A two-dimensional donor in a disc with a magnetic field: Temple and Lehmann bounds

In effective atomic units, H = ½(−i∇ + A)² − 1/r acts in the 2D continuum region r < 1.5, with ψ = 0 at r = 1.5. The vector potential A_φ = ½r describes a uniform field B = 1. States go as e^(imφ). Enclose E, the second level with m = 1. Levels are counted within that sector.

Bounds, including intermediate ones, are rounded outwards (lower ones down, upper ones up). Gaps and percentages come from the printed numbers.

If E < ρ ≤ E₃, the third level, then (H − E)(H − ρ) ≥ 0. That gives Temple's E ≥ ⟨H⟩ − variance/(ρ − ⟨H⟩) whenever ⟨H⟩ < ρ. Here ½(m/r + A_φ)² = 0.5/r² + 0.5 + 0.125r². The terms 0.5 + 0.125r² are at least 0.5. Removing the wall at r = 1.5 lowers every level, to the Coulomb level n = 1 + 5/2 = 7/2, so E₃ ≥ −1²/(2·3.5²) + 0.5 ≥ 0.4591. A share 0.098 of the kinetic energy holds −1/r above its level n = 3/2, −(2/9)/0.098. The other 0.902 sees the empty cavity, whose third level exceeds 22.99, so E₃ ≥ 0.902·22.99 − (2/9)/0.098 + 0.5 ≥ 18.96. The tangent 1/r ≤ (7/32)/r² + 8/7 turns the empty cavity's Bessel order 1 into 3/4. That function's third positive zero exceeds 9.801, so E₃ ≥ 9.801²/4.5 − 8/7 + 0.5 ≥ 20.70. Rounding down, take ρ = 20.

Put r = 1.5x and write the radial function as r f(x). On 0 < x < 1,
  Hf = [−64x f″ − 192f′ − (192 − 144x − 81x³)f]/(288x).
The measure is x³ dx, and f needs f(1) = 0. The first four basis functions are
  f₁ = 1 − x,  Hf₁ = 7/6 − ½x + (9/32)x² − (9/32)x³
  f₂ = x − x²,  Hf₂ = −(2/3)/x + 10/9 + (7/6)x − ½x² + (9/32)x³ − (9/32)x⁴
  f₃ = x² − x³,  Hf₃ = −16/9 + (8/3)x + (7/6)x² − ½x³ + (9/32)x⁴ − (9/32)x⁵
  f₄ = x³ − x⁴,  Hf₄ = −(10/3)x + (14/3)x² + (7/6)x³ − ½x⁴ + (9/32)x⁵ − (9/32)x⁶
i, j | ⟨fᵢ, fⱼ⟩ | ⟨fᵢ, Hfⱼ⟩ | ⟨Hfᵢ, Hfⱼ⟩
1, 1 | 1/60 | 233/5376 | 82283/516096
1, 2 | 1/105 | 1133/40320 | 1699837/10644480
2, 2 | 1/168 | 1129/48384 | 1015207/4730880
1, 3 | 1/168 | 1583/80640 | 2246581/14192640
2, 3 | 1/252 | 6217/332640 | 27415351/118609920
3, 3 | 1/360 | 4355/266112 | ≈0.269372832
1, 4 | 1/252 | 229/15840 | 8677871/55351296
2, 4 | 1/360 | 4003/266112 | ≈0.238425963
3, 4 | 1/495 | 8093/576576 | 8072839/27675648
4, 4 | 1/660 | 72829/5765760 | ≈0.327420887

The 2×2 secular equation 55296ε² − 725984ε + 1441669 = 0 has roots 2.4389 and 10.691 (rounded up), so E ≤ 10.691. Lehmann's vector, which maximizes the Temple bound, is near
  f = 5f₁ − 9f₂ = 5 − 14x + 9x²,
  Hf = 6/x − 25/6 − 13x + (189/32)x² − (63/16)x³ + (81/32)x⁴,
with ⟨H⟩ = 1195/112 ≈ 10.670 and variance 54.05. Subtracting 54.05/9.33 ≈ 5.793 gives E ≥ 4.87.
The 3×3 secular equation ε³ − 37.80682ε² + 340.8053ε − 619.9759 ≈ 0 has roots 2.4341, 10.064 and 25.309 (rounded up), so E ≤ 10.064. Lehmann's vector is near
  f = 3f₁ − 8f₂ + 4f₃ = 3 − 11x + 12x² − 4x³,
  Hf = (16/3)/x − 25/2 − (1/6)x + (913/96)x² − (163/32)x³ + (27/8)x⁴ − (9/8)x⁵,
with ⟨H⟩ = 190183/19008 ≈ 10.01 and variance 14.64. Subtracting 14.64/9.99 ≈ 1.47 gives E ≥ 8.54.
The 4×4 secular equation ε⁴ − 84.411058ε³ + 2049.8988ε² − 15690.802ε + 27226.162 ≈ 0 has roots 2.4336, 9.7733, 23.508 and 48.698 (rounded up), so E ≤ 9.7733. Lehmann's vector is near
  f = 7f₁ + f₂ − 43f₃ + 31f₄ = 7 − 6x − 44x² + 74x³ − 31x⁴,
  Hf = −(2/3)/x + 1543/18 − (661/3)x + (3071/32)x² + (2687/48)x³ − (223/8)x⁴ + (333/16)x⁵ − (279/32)x⁶,
with ⟨H⟩ ≈ 9.8395 and variance 1.444. Subtracting 1.444/10.16 ≈ 0.1421 gives E ≥ 9.697.

More polynomials close the gap, which is given relative to Δ = E₃ − E ≈ 11.8:
functions | Ritz upper | Temple with Ritz's vector | Lehmann lower | gap/Δ | seconds
2 | 10.7 | 4.8 | 4.8 | 0.50 | 0.002
3 | 10.1 | 8.5 | 8.7 | 0.12 | 0.004
4 | 9.774 | 9.487 | 9.699 | 0.0064 | 0.005
5 | 9.756 | 9.722 | 9.742 | 0.0012 | 0.006
7 | 9.753899 | 9.753755 | 9.753835 | 5.4e-6 | 0.009
9 | 9.753894839 | 9.753894645 | 9.753894759 | 6.8e-9 | 0.01

The lower bound that each floor gives, with four functions (the last is min Hψ/ψ for a polynomial with two nodes):
floor | ρ | Lehmann
free atom | 0.4591 | no bound
shared kinetic energy | 18.96 | 9.6844
inverse-square tangent | 20.7 | 9.7084
local energy | 21.5 | 9.7177
At ρ = 20, raising the lower bound from 9.699 to 9.753894759 closes 73% of the 4-function gap.

Local-energy bounds on the same level as the outer wall moves:
outer wall's r | lower | upper
1.05 | 20.339 | 20.340
1.35 | 12.106 | 12.107
1.5 | 9.753 | 9.754
1.95 | 5.758 | 5.759